Magnetization steps of spins 1/2 on an 18-site fragment of the triangular lattice

All 18 sites have spin s = 1/2. H = Σ J Sᵢ·Sⱼ over 36 bonds:
J = 1 on 1–2, 1–4, 1–5, 2–3, 2–5, 2–6, 3–6, 3–7, 4–5, 4–8, 4–9, 5–6, 5–9, 6–7, 6–10, 7–10, 7–11, 8–9, 8–12, 9–12, 9–13, 10–11, 10–14, 10–15, 11–15, 12–13, 12–16, 13–14, 13–16, 13–17, 14–15, 14–17, 14–18, 15–18, 16–17, 17–18
Bound the lowest energy E(S) of each total spin. With M the total Sᶻ, which M are provably the ground state's in H − hM?

Bounds on E(S) are rounded outwards (lower ones down, upper ones up), and the largest ε is rounded up. Gaps, steps and percentages come from the printed numbers.

The polarized state has E(9) = 36×0.25 = 9. A magnon Σ uᵢS⁻ᵢ lowers this by ε if εuᵢ = Σⱼ J sⱼ(uᵢ − uⱼ). Here Σⱼ J sⱼ is 1.5 on {1,3,8,11,16,18}, 2 on {2,4,7,12,15,17} and 2.5 on {5,6,9,10,13,14}, which leads to ε(ε − 2)²(ε − 3)(ε² − 5ε + 5)(ε³ − (11/2)ε² + (33/4)ε − 17/8)²(ε³ − (13/2)ε² + (51/4)ε − 57/8)² = 0. The largest ε is the top root of ε² − 5ε + 5, just under 3.6181. Magnons are bosons whose hard cores and SᶻSᶻ repulsion (J > 0) only raise the energy, so E(9 − k) ≥ 9 − 3.6181k, and ε is the saturation field.

For S = 7, split H − 4M into solvable pieces and their symmetry images, whose minima add up to a lower bound. S(A) sums the spins on the sites A, and a ⊗ b → c gives the sizes of two spins and of their sum. M′ is a piece's own M:
  0.5 S₁·S₂ − 0.5M′ is least at 1/2 ⊗ 1/2 → 0: 0.5×(−0.75) − 0.5×0 = −0.375 [12 images]
  S₁·S₅ − M′ is least at 1/2 ⊗ 1/2 → 0: −0.75 − 1×0 = −0.75; likewise S₃·S₆, S₈·S₉, S₁₀·S₁₁, S₁₃·S₁₆ and S₁₄·S₁₈
  0.5 S₂·S(1,3) − M′ is least at 1/2 ⊗ 1 → 3/2: 0.5×0.5 − 1×(3/2) = −1.25; likewise S₄·S(1,8), S₇·S(3,11), S₁₂·S(8,16), S₁₅·S(11,18) and S₁₇·S(16,18)
  0.5 S(2,5,6)² − 1.5M′ is least at spin 1/2: 0.5×0.75 − 1.5×(1/2) = −0.375; likewise S(4,5,9)², S(6,7,10)², S(9,12,13)², S(10,14,15)² and S(13,14,17)²
Bonds in several pieces get their full J: 2×0.5 = 1 on 1–2 (and bonds equivalent by symmetry). The pieces' fields total 3×1 + 2×0.5 = 4 on 1, 3, 8, 11, 16, 18; 1.5 + 1 + 2×0.5 = 3.5 on 2, 4, 7, 12, 15, 17; 2×1.5 + 1 = 4 on 5, 6, 9, 10, 13, 14. The field missing on single spins costs at most 6×0.5×(1/2) = 1.5. Subtract the squares' s(s+1) terms, 6.75. The sum is −12×0.375 − 6×0.75 − 6×1.25 − 6×0.375 − 1.5 − 6.75 = −27, so at M = S, E(S) ≥ −27 + 4S.

A moment bound minimizes ⟨H⟩ requiring only ⟨O†O⟩ ≥ 0 for spin polynomials O of a given degree, and that S² acts as S(S+1) in the moments used. From degree 2 it also uses two facts about a sector's lowest state: ⟨[H, Sᵢ·Sⱼ×Sₖ]⟩ = 0, and ⟨[O, [H, O]]⟩ ≥ 0 for O = Σ c Sᵢ·Sⱼ. At S = 7 the sizes are 19 (<0.1 s) and 843 (4 s) moments. Certified bounds on E(S), with the pieces retuned for each S:
S | multiplets | magnons ≥ | pieces ≥ | degree 1 ≥ | degree 2 ≥ | trial ≤
8 | 17 | 5.381 | 5.000 | −3.364 | 5.360 | 5.382
7 | 135 | 1.763 | 1.000 | −6.031 | 1.920 | 2.070
6 | 663 | −1.855 | −2.250 | −8.364 | −0.869 | −0.570
5 | 2244 | −5.473 | −5.250 | −10.364 | −3.207 | −2.781
4 | 5508 | −9.091 | −8.000 | −12.031 | −5.219 | −4.725
3 | 9996 | −12.709 | −10.500 | −13.364 | −6.864 | −6.286
2 | 13,260 | −16.327 | −11.250 | −14.364 | −8.083 | −7.589
1 | 11,934 | −19.945 | −11.250 | −15.027 | −8.824 | −8.416
0 | 4862 | −23.563 | −11.250 | −15.079 | −9.043 | −8.803

Relative to the spectrum's width, about 9 + 8.803 = 17.803, the worst gaps to the trial energies are 83% for magnons (at S = 0), 24% for pieces (at S = 3), 49% for degree 1 (at S = 8) and 3.2% for degree 2 (at S = 3).

M = S is lowest wherever its trial energy − hS is below the lower bound − hS′ of every other spin S′. That proves these steps below saturation:
  M = 7 between h = 2.07 + 0.869 = 2.939 and 5.381 − 2.07 = 3.311
  M = 8 between h = 5.382 − 1.92 = 3.462 and 9 − 5.382 = 3.618
The widest of these, at 7/9 of the full M, spans 10% of the saturation field. The table leaves M = 0, 1, 2, 3, 4, 5 and 6 undecided.